Classical Heisenberg spins on the fcc lattice, with J₁, J₂, J₃, J₅ and J₆

The infinite fcc lattice consists of the integer points (x, y, z) with x + y + z even, with metric R² = x² + y² + z². Each site has a classical unit vector S in three dimensions, and H = Σ J Sᵢ·Sⱼ, counting each pair once, with couplings labelled by symmetry class.

class | R² | example | pairs per site
1 | 2 | (0,0,0) to (1,1,0) | 6
2 | 4 | (0,0,0) to (2,0,0) | 3
3 | 6 | (0,0,0) to (2,1,1) | 12
5 | 10 | (0,0,0) to (3,1,0) | 12
6 | 12 | (0,0,0) to (2,2,2) | 4

Bound the ground-state energy per site, E₀, for (J₁, J₂, J₃, J₅, J₆) = (20, 12, 4, −6, −9), (−3, −1, 1, 1, −1), (−10, −8, 4, −5, −3) and (6, −5, 3, −1, −3).

Decimal bounds are rounded outwards (lower ones down, upper ones up). The field that saturates the spins is rounded up, and gaps come from the printed bounds.

The Luttinger–Tisza method relaxes |S| = 1 on every site to ⟨|S|²⟩ = 1 on average. The energy is then a quadratic form in Fourier modes, so E₀ ≥ min λ(k), where λ is Λ = ½ Σ J e^(ik·r), summed over the separations r. Here k·r = ux + vy + wz.
Λ = 2J₁(cos u cos v + cos u cos w + cos v cos w) + J₂(cos 2u + cos 2v + cos 2w) + 4J₃(cos 2u cos v cos w + cos u cos 2v cos w + cos u cos v cos 2w) + 2J₅(cos 3u cos v + cos 3u cos w + cos u cos 3v + cos u cos 3w + cos 3v cos w + cos v cos 3w) + 4J₆ cos 2u cos 2v cos 2w

Symmetric points of the zone give:
k₁ = (0°, 0°, 0°): 6J₁ + 3J₂ + 12J₃ + 12J₅ + 4J₆
k₂ = (180°, 0°, 0°): 3J₂ + 4J₆ − 2J₁ − 4J₃ − 4J₅
k₃ = (180°, 90°, 0°): J₂ + 4J₃ − 2J₁ − 4J₅ − 4J₆
k₄ = (90°, 90°, 90°): −3J₂ − 4J₆

For (20, 12, 4, −6, −9), in terms of each class's mean C = ⟨Sᵢ·Sⱼ⟩, the energy per site is E = 120C₁ + 36C₂ + 48C₃ − 72C₅ − 36C₆ ≥ −312. A squared sum of the spins a, b, c, … of a cluster is never negative, and averaging it over the cluster's symmetry images constrains these means. Brackets give the classes of its pairs. Elaborate squares can do better than simple ones, but are listed only where they match the best bound from λ.
On the regular octahedron a (1,0,−1), b (1,−1,0), c (0,0,0), d (2,0,0), e (1,1,0), f (1,0,1) [ab, ac, ad, ae, bc, bd, bf, ce, cf, de, df, ef in class 1; af, be, cd in 2], ⟨|a + b + c + d + e + f|²⟩ = 6 + 24C₁ + 6C₂, so L₁ = 1 + 4C₁ + C₂ ≥ 0.
On the 6-site cluster a (0,0,0), b (2,0,0), c (1,1,0), d (0,−1,1), e (2,−1,1), f (1,1,2) [ac, ad, bc, be in 1; ab, cf, de in 2; ae, af, bd, bf, cd, ce, df, ef in 3], ⟨|a + b + c + d + e + f|²⟩ = 6 + 8C₁ + 6C₂ + 16C₃, so L₂ = 3 + 4C₁ + 3C₂ + 8C₃ ≥ 0.
On a (1,0,−1), b (0,0,0), c (2,0,0), d (1,1,0), e (1,3,0), f (1,0,1) [ab, ac, ad, bd, bf, cd, cf, df in 1; af, bc, de in 2; ae, be, ce, ef in 5], ⟨|a + b + c + d − e + f|²⟩ = 6 + 16C₁ + 2C₂ − 8C₅, so L₃ = 3 + 8C₁ + C₂ − 4C₅ ≥ 0.
On a (1,0,−1), b (0,0,0), c (2,0,0), d (1,3,0), e (1,0,1) [ab, ac, be, ce in 1; ae, bc in 2; ad, bd, cd, de in 5], L₄ = ⟨|a + b + c − d + e|²⟩ = 5 + 8C₁ + 4C₂ − 8C₅ ≥ 0.
On the tetrahedron a (1,2,−1), b (2,0,0), c (−1,0,1), d (0,2,2) [ab, cd in 3; ad, bc in 5; ac, bd in 6], ⟨|c + d − a − b|²⟩ = 4 + 4C₃ − 4C₅ − 4C₆, so L₅ = 1 + C₃ − C₅ − C₆ ≥ 0. So E + 81 = (33/2)L₁ + (3/2)L₂ + 3L₃ + 3L₄ + 36L₅ ≥ 0.
In floating point, λ = 96, −32, 48, 0 at the symmetric points. A numerical search suggests the line k = (q, q, 0). Along it, with t = cos q, λ = −240t⁴ − 32t³ + 320t² + 96t − 48, which is least at t = −0.1518. The least found is −55.2145, at k = (98.7°, 98.7°, 0°). A grid of N steps along each reciprocal period misses at most B(2π/N)²/8, where B sums bounds on Λ's second derivatives in those phases. With B = 1368, the grids N = 8, 64, 8192 (refined only where needed, in interval arithmetic) have the least λ = −48, −55.1245, −55.21446, and so prove E₀ ≥ −153.5, −56.8, −55.2146, in 0.6 s.
Coplanar spins at azimuth k·r on the site at r, with k = (98.7°, 98.7°, 0°), all at polar angle 90° (as whenever none is given), have C = (−0.093214, −0.302827, 0.103853, 0.074044, 0.910575) and E ≤ −55.2143. So −55.2146 ≤ E₀ ≤ −55.2143. Relative to the size of the upper bound, the gaps were 465% (bonds), 47% (squares) and 0.00054% (Luttinger–Tisza, all from the grid and rounding). The lower bound used only ⟨|S|²⟩ = 1, so it holds for every mode. The uniform mode has eigenvalue 96, so at magnetization M, E ≥ −55.2146 + 151.2146M², and a field h ≥ 302.43, which adds −hM, saturates the spins.

For (−3, −1, 1, 1, −1), E = −18C₁ − 3C₂ + 12C₃ + 12C₅ − 4C₆ ≥ −49.
On a (0,0,0), b (1,1,0), c (3,1,0), d (0,2,0) [ab, bd in 1; ad, bc in 2; ac, cd in 5], ⟨|a − b + c + d|²⟩ = 4 − 4C₁ + 4C₅, so L₆ = 1 − C₁ + C₅ ≥ 0.
On a (0,−1,−1), b (−2,0,0), c (0,0,0), d (1,1,0), e (1,0,1) [ac, cd, ce, de in 1; bc in 2; ab, ad, ae in 3; bd, be in 5], L₇ = ⟨|a + b − c + d + e|²⟩ = 5 − 4C₁ − 2C₂ + 6C₃ + 4C₅ ≥ 0.
On the sites of L₅, ⟨|b + c − a − d|²⟩ = 4 − 4C₃ + 4C₅ − 4C₆, so L₈ = 1 − C₃ + C₅ − C₆ ≥ 0.
On the tetrahedron a (1,−2,−1), b (0,0,0), c (1,1,0), d (3,0,1) [bc in 1; ab, cd in 3; ac, bd in 5; ad in 6], ⟨|b + d − a − c|²⟩ = 4 − 2C₁ − 4C₃ + 4C₅ − 2C₆, so L₉ = 2 − C₁ − 2C₃ + 2C₅ − C₆ ≥ 0.
On the tetrahedron a (1,1,0), b (2,2,0), c (1,0,1), d (0,0,2) [ab, ac, cd in 1; ad, bc in 3; bd in 6], ⟨|b + c − a − d|²⟩ = 4 − 6C₁ + 4C₃ − 2C₆, so L₁₀ = 2 − 3C₁ + 2C₃ − C₆ ≥ 0. So E + 37/2 = 4L₆ + (3/2)L₇ + L₈ + (1/2)L₉ + (5/2)L₁₀ ≥ 0.
Here λ = −1, −9, 9, 7 at the symmetric points. A numerical search suggests the line k = (q, q, q). Along it, with t = cos 2q, λ = −4t³ + 18t² − 15, which is least at t = 0. The least found is −15, at k = (45°, 45°, 45°). With B = 216, the grids N = 8, 64, 8192 each have the least λ = −15, and so prove E₀ ≥ −31.7, −15.27, −15.0001, in 0.4 s.
Coplanar spins with k = (45°, 45°, 45°) have C = (1/2, 0, 0, −1/2, 0) and E = −15. So −15.0001 ≤ E₀ ≤ −15. The gaps were 227% (bonds), 23% (squares) and 0.00067% (Luttinger–Tisza, all from the grid and rounding).

For (−10, −8, 4, −5, −3), E = −60C₁ − 24C₂ + 48C₃ − 60C₅ − 12C₆ ≥ −204.
On (0,0,0), (3,1,0), (1,0,1) [ac in 1; bc in 3; ab in 5], ⟨|2a − b − c|²⟩ = 6 − 4C₁ + 2C₃ − 4C₅, so L₁₁ = 3 − 2C₁ + C₃ − 2C₅ ≥ 0.
On the rectangle a (0,0,0), b (2,0,0), c (0,1,1), d (2,1,1) [ac, bd in 1; ab, cd in 2; ad, bc in 3], ⟨|a − b − c + d|²⟩ = 4 − 4C₁ − 4C₂ + 4C₃, so L₁₂ = 1 − C₁ − C₂ + C₃ ≥ 0. So E + 108 = 12L₅ + 12L₁₁ + 24L₁₂ + 12(1 − C₁) + 24(1 − C₅) ≥ 0.
Here λ = −108, −12, 60, 36 at the symmetric points. The least found is −108, at k₁.
Collinear spins with k = (0°, 0°, 0°) have C = (1, 1, 1, 1, 1) and E = −108. So E₀ = −108. The gaps were 89% (bonds) and 0 (squares).

For (6, −5, 3, −1, −3), E = 36C₁ − 15C₂ + 36C₃ − 12C₅ − 12C₆ ≥ −111.
On the tetrahedron a (−1,−1,0), b (0,0,0), c (1,0,1), d (0,1,1) [ab, bc, bd, cd in 1; ac, ad in 3], ⟨|a + b + c + d|²⟩ = 4 + 8C₁ + 4C₃, so L₁₃ = 1 + 2C₁ + C₃ ≥ 0. So E + 47 = 12L₅ + 4L₁₂ + 20L₁₃ + 11(1 − C₂) ≥ 0.
Here λ = 33, −47, 11, 27 at the symmetric points. The least found is −47, at k₂.
Collinear spins with k = (180°, 0°, 0°) have C = (−1/3, 1, −1/3, −1/3, 1) and E = −47. So E₀ = −47. The gaps were 136% (bonds) and 0 (squares).